The monomer–dimer gas on the cubic lattice with axial second neighbours

The infinite cubic lattice with axial second neighbours has a site at each integer (r₁,r₂,r₃). Bonds join sites that differ by (1,0,0), (0,1,0), (0,0,1) or (2,0,0). Dimers cover bonds, no two sharing a site, with activity z = 1. Bound the pressure p = lim (ln Z)/N per site.

Bounds are rounded outwards (lower ones down, upper ones up), and the gaps between them come from the printed numbers.

By Heilmann–Lieb the matching polynomial's roots are real, with squares x ≤ 4(8 − 1) = 28. So p is the mean of g(x) = ½ ln(1 + x), whose derivatives alternate in sign. By Godsil, ⟨xᵏ⟩ counts closed walks of length 2k on the tree of self-avoiding paths.

From any site, the paths of 1, 2, … steps number 8, 56, 386, 2618, 17668, and the closed walks of 2, 4, … steps 8, 8² + 8×7 = 120, 8³ + 2×8×56 + 8×7² + 386 = 2186, then 43864 and 932808.
With one ring of 3 bonds per cell, the mean first departs from that on the tree of all non-reversing paths at k = 3: 2192 − 6×1 = 2186.

For k = 0, 1, …, the moments mₖ = ⟨xᵏ⟩ begin 1, 8, 120, 2186, 43864, 932808, 20621454, 468693002. The means of (28 − x)xᵏ begin 20, 104, 1174, 17344, 295384, 5497170.

A Gauss, Radau or Lobatto rule replaces the spectrum by a few weighted nodes with the same moments up to order K, fixing none, one or both ends of x's range as nodes. The others are the roots of a polynomial that is orthogonal under the weight which vanishes at those ends. The rule integrates a Hermite interpolant of g, whose remainder has one sign, so rules with a node at 0 give lower bounds and the others upper bounds.
K = 1: Lobatto gives (5/7) g(0) + (2/7) g(28), so p ≥ 0.481.
   Gauss gives g(8), so p ≤ 1.099.
K = 2: Radau gives (7/15) g(0) + (8/15) g(15), so p ≥ 0.739.
   Radau gives (50/57) g(26/5) + (7/57) g(28) ≈ 0.800241 + 0.206764, so p ≤ 1.008.
K = 3: Lobatto gives 0.38525 g(0) + 0.55129 g(587/52) + (386/6083) g(28) ≈ 0 + 0.6915 + 0.1068, so p ≥ 0.798.
   Gauss, from the roots of 28x² − 613x + 1544, gives 0.68318 g(2.9040) + 0.31682 g(18.989) ≈ 0.4652 + 0.4745, so p ≤ 0.940.
K = 4: Radau, from the roots of 772x² − 22148x + 121271, gives 0.3029 g(0) + 0.4919 g(7.367) + 0.20523 g(21.322) ≈ 0 + 0.5225 + 0.3187, so p ≥ 0.841.
   Radau, from the roots of 3166x² − 56196x + 106375, gives 0.5985 g(2.154) + 0.3653 g(15.60) + 0.03618 g(28) ≈ 0.344 + 0.513 + 0.061, so p ≤ 0.918.
K = 5: Lobatto, from the roots of 21275x² − 517904x + 2298324, gives 0.2654 g(0) + 0.4580 g(5.838) + 0.2547 g(18.51) + 0.02190 g(28) ≈ 0 + 0.440 + 0.378 + 0.037, so p ≥ 0.855.
   Gauss, from the roots of 36727x³ − 1302588x² + 11218956x − 13726310, gives 0.4982 g(1.461) + 0.3601 g(11.23) + 0.14174 g(22.775) ≈ 0.224 + 0.451 + 0.225, so p ≤ 0.900.

Gaps are relative to the last row's midpoint, p ≈ 0.879.
K | p ≥ | p ≤ | gap/p
6 | 0.866 | 0.893 | 3.1%
7 | 0.871 | 0.887 | 1.8%
8 | 0.8750 | 0.8846 | 1.1%
9 | 0.8765 | 0.8824 | 0.67%
These rules and 9 exact moments took 1 s. The Mayer series begins 4 − 30 + 1093/3 − 5483 ≈ −5145, with growing terms. At K = 8, knowing only x ≤ 56 gives p ≤ 0.8860, and having no ceiling p ≤ 0.8870, which multiply the gap by 1.1 and 1.3.

The covered share of the sites is ρ = ⟨zx/(1 + zx)⟩. Its derivatives in x alternate too, and the rules without the top node are Padé approximants. These are the first few.
ρ ≤ 8z/(1 + 8z) ≤ 0.8889
ρ ≥ 8z/(1 + 15z) = 0.5000
ρ ≤ (224z + 1544z²)/(28 + 613z + 1544z²) ≤ 0.8092
ρ ≥ (6176z + 84544z²)/(772 + 22148z + 121271z²) ≥ 0.6291
ρ ≤ (293816z + 6013464z² + 13726310z³)/(36727 + 1302588z + 11218956z² + 13726310z³) ≤ 0.7622
K = 9 gives 0.702 ≤ ρ ≤ 0.726. The Bethe approximation, which ignores rings, gives p ≈ 0.8801, and that is not excluded by the bounds. As z → ∞, the upper rule for ½⟨ln x⟩ puts the entropy of close-packed dimers at most 0.6836 per site, where the Brègman–Kahn–Lovász bound ln(8!)/16 is 0.6628.